Density-matrix bounds for HMgGeH₃ as the Mg–Ge bond stretches, (4e, 6o)

The model geometry is C3v, with these bond lengths in Å: Mg–Ge 2.59; Mg–H1 1.72; Ge–H2, Ge–H3, Ge–H4 1.55. Angles: Ge–Mg–H1 180°, H2–Ge–Mg 114°. From there Mg–Ge is set to r = 2.59, 3.1, 3.8, 4.4, 5.2 and 6.5 Å, the pieces moving rigidly. At each point H is the Coulomb Hamiltonian of 4 electrons in the 6 natural orbitals of a ¹A′ CASSCF/cc-pVDZ solution, with 22 inner orbitals (16 a′, 6 a″) kept full. This finite model is defined by its integrals in double precision, and its lower bounds say nothing about the continuum.

Orbitals at 2.59 Å (Cs labels; main atomic weights; outer means beyond the valence shells):
1 (a′): σ(Mg–Ge); Ge 4p 47%, Mg 3s 28%
2 (a′): σ(Mg–H1); H1 1s 72%, Mg 3s 13%
3 (a′): σ*(Mg–Ge, Mg–H1); Mg 3s 51%, H1 1s 25%
4 (a′): σ*(Mg–Ge); Mg 3p 70%, non-valence 14%
5 (a′), 6 (a″): outer

E(r) is H's lowest singlet eigenvalue, in millihartree (mEh) from −2277.247 hartree. The correlation energy will mean its depth below the restricted Hartree–Fock solution of H that is reached from Φ, the closed-shell determinant of these orbitals with most weight in that state. How do the lower bounds hold up along this path, and do MP2 or coupled cluster fall below them?

Energy bounds are rounded outwards (lower ones down, upper ones up), and MP2, CCSD and CCSD(T) energies towards E. The bounds' gaps, and the percentages that follow, come from the printed numbers, and are rounded up where marked ≤.

⟨H⟩ is linear in the one- and two-electron density matrices (the moments), so its minimum under conditions that every state obeys is a lower bound, here certified in interval arithmetic. The minimizing moments are called the optimum. With annihilators a, occupations n = a†a and their total N, ⟨B†B⟩ ≥ 0 for any linear combination B of monomials aa (D), a†a† (Q) or a†a (G). For aaa (T1) or a†aa (T2), the three-electron terms cancel in ⟨B†B + BB†⟩ ≥ 0. The moments are spin-invariant, and obey the sum rules ⟨X(N − 4)⟩ = ⟨XS_z⟩ = 0 for X = 1 or a†a.

Full CI gives the trial state Ψ (¹A′), which is numerically exact, so the gaps below are the lower bounds' own slack.
r | natural occupations | weight of Φ | correlation energy | E ≤
2.59 Å | 1.98 1.96 0.03 0.01 0.01 0.01 | 0.97 | 32.8 | −32.669
3.1 Å | 1.96 1.95 0.05 0.02 0.01 0.01 | 0.96 | 38.2 | −21.933
3.8 Å | 1.96 1.84 0.16 0.03 0.01 0.01 | 0.90 | 50.7 | 10.627
4.4 Å | 1.96 1.65 0.35 0.03 0.01 0.01 | 0.81 | 68.0 | 30.179
5.2 Å | 1.96 1.35 0.65 0.03 0.01 0.01 | 0.66 | 97.0 | 40.955
6.5 Å | 1.96 1.09 0.91 0.03 0.01 0.01 | 0.53 | 133 | 43.958

Lower bounds, with each gap as a share of the correlation energy:
r | DQ | DQG | DQG+T1 | DQG+T1+T2
2.59 Å | −42.46 (30%) | −32.874 (0.63%) | −32.741 (0.22%) | −32.670 (≤ 0.0031%)
3.1 Å | −34.15 (32%) | −22.266 (0.87%) | −22.042 (0.29%) | −21.934 (≤ 0.0027%)
3.8 Å | −2.14 (25%) | 10.097 (1.0%) | 10.457 (0.34%) | 10.625 (≤ 0.0040%)
4.4 Å | 16.71 (20%) | 29.511 (0.98%) | 29.941 (0.35%) | 30.177 (≤ 0.0030%)
5.2 Å | 26.82 (15%) | 40.281 (0.69%) | 40.675 (0.29%) | 40.954 (≤ 0.0011%)
6.5 Å | 29.16 (11%) | 43.365 (0.45%) | 43.676 (0.21%) | 43.957 (≤ 0.00076%)
mean seconds | 0.03 | 0.05 | 0.09 | 0.5

Next is the DQG optimum, uncertified. An eigenvalue is the least value of a condition's mean square over B with coefficients of norm 1 (– if above −10⁻⁵).
r | DQG gap | largest difference from Ψ's occupations | T1 eigenvalue | T2 eigenvalue | gap closed by T1
2.59 Å | 0.205 | 0.0004 | −0.00066 | −0.0013 | 65%
3.1 Å | 0.333 | 0.0015 | −0.0011 | −0.0022 | 67%
3.8 Å | 0.530 | 0.0024 | −0.0017 | −0.0032 | 68%
4.4 Å | 0.668 | 0.0019 | −0.0021 | −0.0044 | 64%
5.2 Å | 0.674 | 0.0021 | −0.0022 | −0.0057 | 58%
6.5 Å | 0.593 | 0.0027 | −0.0020 | −0.0060 | 52%

At 2.59 Å, Ψ has the leading weights |220000⟩ 0.971, |202000⟩ 0.012, |021100⟩ 0.0035 (digits are occupations of that point's natural orbitals, in order). The DQG optimum violates T2, for example on orbitals 1 [σ(Mg–Ge)], 2 [σ(Mg–H1)], 3 [σ*(Mg–Ge, Mg–H1)] and 4 [σ*(Mg–Ge)]. Take B₁ = a†₃↓a₂↑a₁↑, B₂ = a†₂↓a₃↑a₁↑ and B₃ = a†₂↓a₄↑a₁↑ (braces are anticommutators).
rounded mean of | Ψ | DQG
{B₁†, B₁} = n₁↑n₂↑(1−n₃↓) + (1−n₁↑)(1−n₂↑)n₃↓ = n₃↓ + n₁↑n₂↑ − n₁↑n₃↓ − n₂↑n₃↓ | 0.97083 | 0.97292
{B₂†, B₂} = n₁↑(1−n₂↓)n₃↑ + (1−n₁↑)n₂↓(1−n₃↑) | 0.01676 | 0.01602
{B₃†, B₃} = n₁↑(1−n₂↓)n₄↑ + (1−n₁↑)n₂↓(1−n₄↑) | 0.00467 | 0.00388
{B₁†, B₂} = −[n₁↑ + (1−n₁↑)]a†₂↑a†₂↓a₃↓a₃↑ = −a†₂↑a†₂↓a₃↓a₃↑ | 0.10611 | 0.10868
{B₁†, B₃} = [n₁↑ + (1−n₁↑)]a†₂↑a†₂↓a₄↑a₃↓ = a†₂↑a†₂↓a₄↑a₃↓ | 0.03262 | 0.02925
{B₂†, B₃} = [n₁↑(1−n₂↓) − (1−n₁↑)n₂↓]a†₃↑a₄↑ = (n₁↑ − n₂↓)a†₃↑a₄↑ | 0.00777 | 0.00707
For B = B₁ − 11B₂ + 12B₃, the last column gives ⟨B†B + BB†⟩ = 0.97292 + 121×0.01602 + 144×0.00388 − 22×0.10868 + 24×0.02925 − 264×0.00707 = −0.08538, against 0.06845 in Ψ. Alone, this 3×3 block gives E ≥ −32.851, closing 11% of the gap.

That optimum also violates T1, for example on orbitals 1 [σ(Mg–Ge)], 2 [σ(Mg–H1)], 3 [σ*(Mg–Ge, Mg–H1)], 4 [σ*(Mg–Ge)] and 5 [outer]. Take B₁ = a₅↑a₁↓a₁↑, B₂ = a₄↓a₂↑a₁↑ and B₃ = a₃↓a₂↑a₁↑.
rounded mean of | Ψ | DQG
{B₁†, B₁} = n₁↑n₁↓n₅↑ + (1−n₁↑)(1−n₁↓)(1−n₅↑) = 1 − n₁↑ − n₁↓ − n₅↑ + n₁↑n₁↓ + n₁↑n₅↑ + n₁↓n₅↑ | 0.01086 | 0.00969
{B₂†, B₂} = n₁↑n₂↑n₄↓ + (1−n₁↑)(1−n₂↑)(1−n₄↓) | 0.00014 | 0.00071
{B₃†, B₃} = n₁↑n₂↑n₃↓ + (1−n₁↑)(1−n₂↑)(1−n₃↓) | 0.00018 | 0.00055
{B₁†, B₂} = [n₁↑ + (1−n₁↑)]a†₁↓a†₅↑a₄↓a₂↑ = a†₁↓a†₅↑a₄↓a₂↑ | 0.00055 | 0.00075
{B₁†, B₃} = [n₁↑ + (1−n₁↑)]a†₁↓a†₅↑a₃↓a₂↑ = a†₁↓a†₅↑a₃↓a₂↑ | −0.00073 | −0.00092
{B₂†, B₃} = [n₁↑n₂↑ − (1−n₁↑)(1−n₂↑)]a†₄↓a₃↓ = −(1 − n₁↑ − n₂↑)a†₄↓a₃↓ | 0.00001 | 0.00057
For B = B₁ − 4B₂ + 5B₃, the last column gives ⟨B†B + BB†⟩ = 0.00969 + 16×0.00071 + 25×0.00055 − 8×0.00075 − 10×0.00092 − 40×0.00057 = −0.00320, against 0.00550 in Ψ. Alone, this 3×3 block gives E ≥ −32.871, closing 1.5% of the gap.

At 5.2 Å, where the DQG gap is largest in mEh, Ψ has the leading weights |220000⟩ 0.660, |202000⟩ 0.318, |020200⟩ 0.0059. The DQG optimum violates T2, for example on orbitals 1 [σ(Mg–H1)], 2 [σ(Mg–Ge)] and 3 [σ*(Mg–Ge)]. Take B₁ = a†₁↓a₃↑a₁↑ and B₂ = a†₁↓a₂↑a₁↑.
rounded mean of | Ψ | DQG
{B₁†, B₁} = n₁↑(1−n₁↓)n₃↑ + (1−n₁↑)n₁↓(1−n₃↑) = n₁↓ − n₁↑n₁↓ + n₁↑n₃↑ − n₁↓n₃↑ | 0.0010 | 0.0006
{B₂†, B₂} = n₁↑(1−n₁↓)n₂↑ + (1−n₁↑)n₁↓(1−n₂↑) | 0.0008 | 0.0003
{B₁†, B₂} = [n₁↑(1−n₁↓) − (1−n₁↑)n₁↓]a†₃↑a₂↑ = (n₁↑ − n₁↓)a†₃↑a₂↑ | −0.0004 | −0.0010
In the last column the cross term's size exceeds the Cauchy–Schwarz limit √(0.0006×0.0003) = 0.0004. For B = B₁ + B₂, ⟨B†B + BB†⟩ = 0.0006 + 0.0003 − 2×0.0010 = −0.0011, against 0.0010 in Ψ. Alone, this 2×2 block gives E ≥ 40.285, closing 0.6% of the gap.

That optimum also violates T1, for example on orbitals 2 [σ(Mg–Ge)], 3 [σ*(Mg–Ge)] and 5 [outer]. Take B₁ = a₅↑a₃↓a₃↑, B₂ = a₅↑a₂↓a₂↑, B₃ = a₅↑a₃↑a₂↓ and B₄ = a₅↑a₃↓a₂↑.
rounded mean of | Ψ | DQG
{B₁†, B₁} = n₃↑n₃↓n₅↑ + (1−n₃↑)(1−n₃↓)(1−n₅↑) = 1 − n₃↑ − n₃↓ − n₅↑ + n₃↑n₃↓ + n₃↑n₅↑ + n₃↓n₅↑ | 0.66939 | 0.67182
{B₂†, B₂} = n₂↑n₂↓n₅↑ + (1−n₂↑)(1−n₂↓)(1−n₅↑) | 0.32447 | 0.32264
{B₃†, B₃} = n₂↓n₃↑n₅↑ + (1−n₂↓)(1−n₃↑)(1−n₅↑) | 0.00112 | 0.00124
{B₄†, B₄} = n₂↑n₃↓n₅↑ + (1−n₂↑)(1−n₃↓)(1−n₅↑) | 0.00106 | 0.00113
{B₁†, B₂} = [n₅↑ + (1−n₅↑)]a†₃↑a†₃↓a₂↓a₂↑ = a†₃↑a†₃↓a₂↓a₂↑ | −0.46498 | −0.46476
{B₁†, B₃} = −[n₃↑n₅↑ − (1−n₃↑)(1−n₅↑)]a†₃↓a₂↓ = (1 − n₃↑ − n₅↑)a†₃↓a₂↓ | 0.00114 | 0.00164
{B₁†, B₄} = [n₃↓n₅↑ − (1−n₃↓)(1−n₅↑)]a†₃↑a₂↑ = −(1 − n₃↓ − n₅↑)a†₃↑a₂↑ | −0.00115 | −0.00192
{B₂†, B₃} = −[n₂↓n₅↑ − (1−n₂↓)(1−n₅↑)]a†₂↑a₃↑ = (1 − n₂↓ − n₅↑)a†₂↑a₃↑ | −0.00025 | −0.00018
{B₂†, B₄} = [n₂↑n₅↑ − (1−n₂↑)(1−n₅↑)]a†₂↓a₃↓ = −(1 − n₂↑ − n₅↑)a†₂↓a₃↓ | 0.00027 | 0.00046
{B₃†, B₄} = [n₅↑ + (1−n₅↑)]a†₂↓a†₃↑a₃↓a₂↑ = a†₂↓a†₃↑a₃↓a₂↑ | 0.00039 | 0.00043
For B = 5B₁ + 7B₂ − 6B₃ + 6B₄, the last column gives ⟨B†B + BB†⟩ = 25×0.67182 + 49×0.32264 + 36×0.00124 + 36×0.00113 − 70×0.46476 − 60×0.00164 − 60×0.00192 + 84×0.00018 + 84×0.00046 − 72×0.00043 = −0.03382, against 0.04186 in Ψ. Alone, this 4×4 block gives E ≥ 40.284, closing 0.4% of the gap.

At 6.5 Å, Ψ has the leading weights |220000⟩ 0.534, |202000⟩ 0.444, |020200⟩ 0.0048. The DQG optimum violates T1, for example on orbitals 2 [σ(Mg–Ge)], 3 [σ*(Mg–Ge)] and 5 [outer]. Take B₁ = a₅↑a₃↓a₃↑, B₂ = a₅↑a₂↓a₂↑, B₃ = a₅↑a₃↓a₂↑ and B₄ = a₅↑a₃↑a₂↓.
rounded mean of | Ψ | DQG
{B₁†, B₁} = n₃↑n₃↓n₅↑ + (1−n₃↑)(1−n₃↓)(1−n₅↑) = 1 − n₃↑ − n₃↓ − n₅↑ + n₃↑n₃↓ + n₃↑n₅↑ + n₃↓n₅↑ | 0.54274 | 0.54507
{B₂†, B₂} = n₂↑n₂↓n₅↑ + (1−n₂↑)(1−n₂↓)(1−n₅↑) | 0.45126 | 0.44936
{B₃†, B₃} = n₂↑n₃↓n₅↑ + (1−n₂↑)(1−n₃↓)(1−n₅↑) | 0.00112 | 0.00135
{B₄†, B₄} = n₂↓n₃↑n₅↑ + (1−n₂↓)(1−n₃↑)(1−n₅↑) | 0.00114 | 0.00131
{B₁†, B₂} = [n₅↑ + (1−n₅↑)]a†₃↑a†₃↓a₂↓a₂↑ = a†₃↑a†₃↓a₂↓a₂↑ | −0.49419 | −0.49407
{B₁†, B₃} = [n₃↓n₅↑ − (1−n₃↓)(1−n₅↑)]a†₃↑a₂↑ = −(1 − n₃↓ − n₅↑)a†₃↑a₂↑ | 0.00371 | 0.00454
{B₁†, B₄} = −[n₃↑n₅↑ − (1−n₃↑)(1−n₅↑)]a†₃↓a₂↓ = (1 − n₃↑ − n₅↑)a†₃↓a₂↓ | −0.00370 | −0.00403
{B₂†, B₃} = [n₂↑n₅↑ − (1−n₂↑)(1−n₅↑)]a†₂↓a₃↓ = −(1 − n₂↑ − n₅↑)a†₂↓a₃↓ | −0.00274 | −0.00303
{B₂†, B₄} = −[n₂↓n₅↑ − (1−n₂↓)(1−n₅↑)]a†₂↑a₃↑ = (1 − n₂↓ − n₅↑)a†₂↑a₃↑ | 0.00273 | 0.00252
{B₃†, B₄} = [n₅↑ + (1−n₅↑)]a†₂↑a†₃↓a₃↑a₂↓ = a†₂↑a†₃↓a₃↑a₂↓ | 0.00042 | 0.00038
For B = 9B₁ + 10B₂ − 9B₃ + 10B₄, the last column gives ⟨B†B + BB†⟩ = 81×0.54507 + 100×0.44936 + 81×0.00135 + 100×0.00131 − 180×0.49407 − 162×0.00454 − 180×0.00403 + 180×0.00303 + 200×0.00252 − 180×0.00038 = −0.08546, against 0.03504 in Ψ. Alone, this 4×4 block, the better of two tried, gives E ≥ 43.369, closing 0.7% of the gap.

MP2, CCSD (iterated from the CISD amplitudes) and CCSD(T) are floating-point values for the same H, on the restricted Hartree–Fock solution that Φ relaxes to. A value below a lower bound is marked with the first rung that shows it. Unmarked values lie above E.
r | HOMO–LUMO gap (hartree) | MP2 | CCSD | CCSD(T)
2.59 Å | 0.62 | −21.5 | −32.633 | −32.658
3.1 Å | 0.48 | −7.8 | −21.851 | −21.906
3.8 Å | 0.33 | 32.7 | 10.90 | 10.711
4.4 Å | 0.24 | 63.2 | 30.84 | 30.305
5.2 Å | 0.17 | 89.7 | 42.25 | 40.855 < DQG+T1+T2
6.5 Å | 0.11 | 98.1 | 45.81 | 43.08 < DQG
CCSD(T) is below this H's exact energy at 5.2 Å and 6.5 Å, at 6.5 Å by at least 43.957 − 43.08 = 0.877 mEh (0.66% of the correlation energy).

One point's lower bound and another's upper bound enclose E(6.5 Å) − E(2.59 Å), which the trial energies put at 76.627.
conditions | at least | at most | width over that
DQG | 43.365 − (−32.669) = 76.034 | 43.958 − (−32.874) = 76.832 | 1.0%
DQG+T1 | 43.676 − (−32.669) = 76.345 | 43.958 − (−32.741) = 76.699 | 0.46%
DQG+T1+T2 | 43.957 − (−32.669) = 76.626 | 43.958 − (−32.670) = 76.628 | 0.0026%
DQG proves that 2.59 Å is the lowest of these points in this orbital space, whereas DQ cannot rule out 3.1 Å.